Moments of a positive wave function for a quartic-plus-sextic potential in two dimensions

(a) A particle in two dimensions has H = −∇² + V with V = r⁶ + 2r⁴ (ħ²/2m = 1). E₀ is its lowest energy. Enclose E₀ by the method of Handy and Bessis, with no trial state.
(b) E₀ is its lowest energy with angular momentum ℓ = 3. The rest is as in (a).

Bounds are rounded outwards (lower ones down, upper ones up). Gaps and percentages come from the rounded numbers as printed.

(a) The ground state has no node, so work among radial states. Here ∇²ψ = ψ″ + ψ′/r, with weight r.

The lowest eigenfunction ψ is positive, so μₙ = (r²ⁿ e^(−r⁴/4 − r²/2), ψ) are moments of a positive measure; set μ₀ = 1. Moving H onto the test function gives Eμₙ = (H(r²ⁿ e^(−r⁴/4 − r²/2)), ψ), which fixes each next moment.

Eμ₀ = 2μ₀ + 3μ₁ gives μ₁ = (E − 2)/3. Now μ₁ ≥ 0, that is E ≥ 2.

Eμ₁ = −4μ₀ + 6μ₁ + 7μ₂ gives μ₂ = (E² − 8E + 24)/21. By Cauchy–Schwarz, μ₀μ₂ − μ₁² ≥ 0, that is −E² + E + 11 ≥ 0. Its real zeros are near −2.85 and 3.8541. It is negative for E ≥ 3.86, so E₀ < 3.86.

Eμ₂ = −16μ₁ + 10μ₂ + 11μ₃ gives μ₃ = (E³ − 18E² + 216E − 464)/231. By Cauchy–Schwarz, μ₁μ₃ − μ₂² ≥ 0, that is −E⁴ + 9E³ + 133E² − 512E + 40 ≥ 0. Its real zeros are near −9.84, 0.0798, 3.2930 and 15.5. It is negative on [2, 3.29], so E₀ > 3.29.

Eμ₃ = −36μ₂ + 14μ₃ + 15μ₄ gives μ₄ = (E⁴ − 32E³ + 864E² − 6656E + 16000)/3465. By Cauchy–Schwarz, μ₂μ₄ − μ₃² ≥ 0, that is −E⁶ + 25E⁵ + 311E⁴ − 6784E³ + 9856E² − 39616E + 248640 ≥ 0. Its real zeros are near −17.5, 3.48550, 13.2 and 27.8. It is negative on [3.486, 3.86], so E₀ < 3.486.

So 3.290 ≤ E₀ ≤ 3.486, a gap of 5.7% of the zero-point energy. Numerically (uncertified) E₀ ≈ 3.4219. On the same scale the lower bounds 2.000 and 3.290 miss it by 42% and 3.9%, and the upper bounds 3.860 and 3.486 by 13% and 1.9%.

(b) Writing ψ = r³e^(3iθ)f(r) makes f a radial function in 8 dimensions, with ∇²f = f″ + 7f′/r and weight r⁷.

The lowest eigenfunction f is positive, so μₙ = (r²ⁿ e^(−r⁴/4 − r²/2), f) are moments of a positive measure; set μ₀ = 1. Moving H onto the test function gives Eμₙ = (H(r²ⁿ e^(−r⁴/4 − r²/2)), f), which fixes each next moment.

Eμ₀ = 8μ₀ + 9μ₁ gives μ₁ = (E − 8)/9. Now μ₁ ≥ 0, that is E ≥ 8.

Eμ₁ = −16μ₀ + 12μ₁ + 13μ₂ gives μ₂ = (E² − 20E + 240)/117. By Cauchy–Schwarz, μ₀μ₂ − μ₁² ≥ 0, that is −E² + 7E + 332 ≥ 0. Its real zeros are near −15.1 and 22.054. It is negative for E ≥ 22.1, so E₀ < 22.1.

Eμ₂ = −40μ₁ + 16μ₂ + 17μ₃ gives μ₃ = (E³ − 36E² + 1080E − 8000)/1989. By Cauchy–Schwarz, μ₁μ₃ − μ₂² ≥ 0, that is −E⁴ + 27E³ + 706E² − 13280E − 36800 ≥ 0. Its real zeros are near −23.7, −2.48, 17.640 and 35.5. It is negative on [8, 17.6], so E₀ > 17.6.

So 17.6 ≤ E₀ ≤ 22.1, a gap of 23% of the height above the bottom of the well. Numerically (uncertified) E₀ ≈ 19.77. On the same scale the lower bounds 8.0 and 17.6 miss it by 60% and 11%, and the upper by 12%.